A bulk exciton with Rashba coupling in both bands

In effective atomic units, H = ½p² + 0.25(σ_xp_y − σ_yp_x) − 0.1(τ_xp_y − τ_yp_x) − 1/r describes the relative motion at zero total momentum, with Pauli matrices σ and τ for the two carriers and no exchange. Enclose E, the lowest level with J_z = L_z + (σ_z + τ_z)/2 = 0, even parity under x → −x combined with σ_xτ_x and even parity in z, in the 3D continuum.

Bounds are rounded outwards (lower ones down, upper ones up), and each ε up to which W ≥ 0 is proved is rounded down. Gaps and percentages come from the printed numbers.

The mirror parity makes the two helicities equal, so the couplings add. Without the attraction, H₀ has in this sector the lowest band ½p² − √((0.15p_y)² + (0.15p_x)²). Its minimum is at |p| = 0.15, where the energy is E₀ = −0.15²/2 = −0.01125. Below, a label (m, spin) stands for its normalized projection on the mirror sector, so that m = 0 with ↑↓ has the spinor (|↑↓⟩ + |↓↑⟩)/√2.

Absorbing the coupling into a matrix gauge field costs at most (0.1225 + 0.1225)/2, so the diamagnetic inequality gives E ≥ −0.5 − 0.1225 = −0.6225. Giving 0.43p² to the attraction puts its lowest level in this sector, n = 1, at −0.5/0.86. Then the band of H₀ − 0.43p² starts at −0.15²/0.28 = −9/112. Together, E ≥ −0.6618. From above, the trial function e^(−λr) with nℓ, m, spin = 1s, 0, ↑↓ has ⟨H⟩ = 0.5λ² − λ, and λ = 1 gives E ≤ −0.5.

To prove E ≥ ε, show that H − ε has no negative eigenvalue. For a share t of the kinetic energy, write H − ε = [t(p² + λ²)/2 − 1/r] + W. The bracket is diagonal in the Sturmians, which are Coulomb functions with the common exponent λ and ⟨1/r⟩ = 1. Its entries are tλn − 1, with n = radial nodes + ℓ + 1, so only the first few are negative. If W ≥ 0, then W ≥ WP(PWP)⁻¹PW for any projector P (Aronszajn), and with P on a few Sturmians that leaves a finite matrix. For one function φ, with w = ⟨s, Wφ⟩ on each Sturmian s, the determinant changes sign, so that one negative eigenvalue is lifted, if ⟨φ, Wφ⟩ + Σw²/(tλn − 1) < 0. Sturmians left out of a table have w = 0.

Take t = 0.87, λ = 1 and ε = −0.526. Then the band of H₀ − 0.435p² starts at −0.15²/0.26 = −9/104. That is at least ε + tλ²/2 = −0.091, so W ≥ 0. For the single Sturmian φ with nℓ, m, spin = 1s, 0, ↑↓,
  Wφ = [0.13/r + 0.026 + 0.25(σ_xp_y − σ_yp_x) − 0.1(τ_xp_y − τ_yp_x)]φ.
The table has each operator's element between s and φ at λ = 1. By scaling, w is their sum with the weights 0.026, 0.25 and −0.1, plus 0.13 for s = φ.
s (nℓ, m, spin) | overlap | σ_xp_y − σ_yp_x | τ_xp_y − τ_yp_x | w | tλn − 1 | w²/(tλn − 1)
1s, 0, ↑↓ | 1 | 0 | 0 | 0.1560 | −0.13 | −0.1872
2s, 0, ↑↓ | −√2/2 | 0 | 0 | −0.01838 | 0.74 | 4.6e-4
2p, 1, ↓↓ | 0 | −1 | −1 | −0.1500 | 0.74 | 0.03041
The last column and ⟨φ, Wφ⟩ = 0.1560 add up to −3.3e-4 < 0. That lifts the bracket's only negative entry, so E ≥ −0.526.

A mixture φ = Σ c·s does better, at t = 0.87, λ = 1 and ε = −0.523. Then the band of H₀ − 0.435p² starts at −0.15²/0.26 = −9/104. That covers ε + tλ²/2 = −0.088. With ⟨X⟩ for ⟨s, Xφ⟩ at λ = 1,
  w = ⟨s, Wφ⟩ = 0.13·n·c + 0.023⟨1⟩ + 0.25⟨σ_xp_y − σ_yp_x⟩ − 0.1⟨τ_xp_y − τ_yp_x⟩.
s (nℓ, m, spin) | c | ⟨1⟩ | ⟨σ_xp_y − σ_yp_x⟩ | ⟨τ_xp_y − τ_yp_x⟩ | w | tλn − 1 | w²/(tλn − 1)
1s, 0, ↑↓ | 6 | 6.000 | −1.000 | −1.000 | 0.7680 | −0.13 | −4.537
2s, 0, ↑↓ | 0 | −4.243 | 0 | 0 | −0.09759 | 0.74 | 0.013
2p, 1, ↓↓ | 1 | 2.000 | −6.000 | −6.000 | −0.5940 | 0.74 | 0.4768
3s, 0, ↑↓ | 0 | 0 | 0.5774 | 0.5774 | 0.08661 | 1.61 | 0.0047
3p, 1, ↓↓ | 0 | −1.000 | 0 | 0 | −0.02300 | 1.61 | 3.3e-4
3d, 0, ↑↓ | 0 | 0 | −0.8165 | −0.8165 | −0.1225 | 1.61 | 0.0093
Here Σ cw = 4.014 and the last column sums to −4.033. Their total is negative, so E ≥ −0.523.

Now P takes all Sturmians with n ≤ N. The upper bound is Rayleigh–Ritz's in the same shells, with its own λ, and both are checked in interval arithmetic.
N | functions | λ | t | lower | upper | gap/binding | seconds, given λ
1 | 1 | 1 | 0.87 | −0.5258 | −0.500 | 0.051 | 0.007
2 | 3 | 1 | 0.87 | −0.522067 | −0.52178 | 5.6e-4 | 0.007
3 | 6 | 1 | 0.87 | −0.52202890 | −0.5220251 | 7.4e-6 | 0.007
5 | 15 | 1 | 0.87 | −0.52202853549 | −0.52202853521 | 5.5e-10 | 0.008
The binding energy obeys 0.51077853521 ≤ E₀ − E ≤ 0.51077853549, and relative gaps use its lower end. The earlier lower bounds fall short of the best upper one by 20% (diamagnetic inequality), 27% (shared kinetic energy), 0.78% (one-function projection) and 0.19% (mixture).

Perturbation theory from −1/2 adds −0.0225 (ℓ = 1) at second order. Its total, −0.522500, is below the best lower bound by 0.092% of the binding energy.

At N = 2 and λ = 1, a small t leaves more Sturmians with tλn < 1, and a large t makes W ≥ 0 fail sooner:
t | 1/(tλ) | W ≥ 0 is proved up to ε = | lower
0.09 | 11.1 | −0.0574 | none found
0.2 | 5.00 | −0.1141 | none found
0.5 | 2.00 | −0.2725 | −0.52276
0.87 | 1.15 | −0.5216 | −0.522067
0.93 | 1.08 | −0.6258 | −0.626

The best Ritz function's moments (uncertified), with the first trial's in brackets, are ⟨1/r⟩ ≈ 1.00 (1.00), ⟨r⟩ ≈ 1.50 (1.50), ⟨σ_xp_y − σ_yp_x⟩ ≈ −0.288 (0), ⟨τ_xp_y − τ_yp_x⟩ ≈ −0.288 (0) and ⟨σ·τ⟩ ≈ 1.00 (1.00). The weights of ℓ = 0 and 1 are 0.9593 and 0.0405, with the rest at higher ℓ.

Other levels, bounded the same way:
sector | level | lower | upper | level − E ≥ | ≤
J_z = 0, odd mirror parity, even in z | 1 | −0.61163 | −0.61162 | −0.08961 | −0.08959
J_z = 1, even in z | 1 | −0.57237 | −0.57236 | −0.05035 | −0.05033
J_z = 2, even in z | 1 | −0.23604 | −0.23603 | 0.28598 | 0.28600

Varying a factor on the coupling:
factor | E₀ | binding at least | at most
0.3 | −0.001013 | 0.50100 | 0.50101
0.7 | −0.005513 | 0.50539 | 0.50540
1 | −0.01125 | 0.51077 | 0.51078
1.4 | −0.02205 | 0.52032 | 0.52036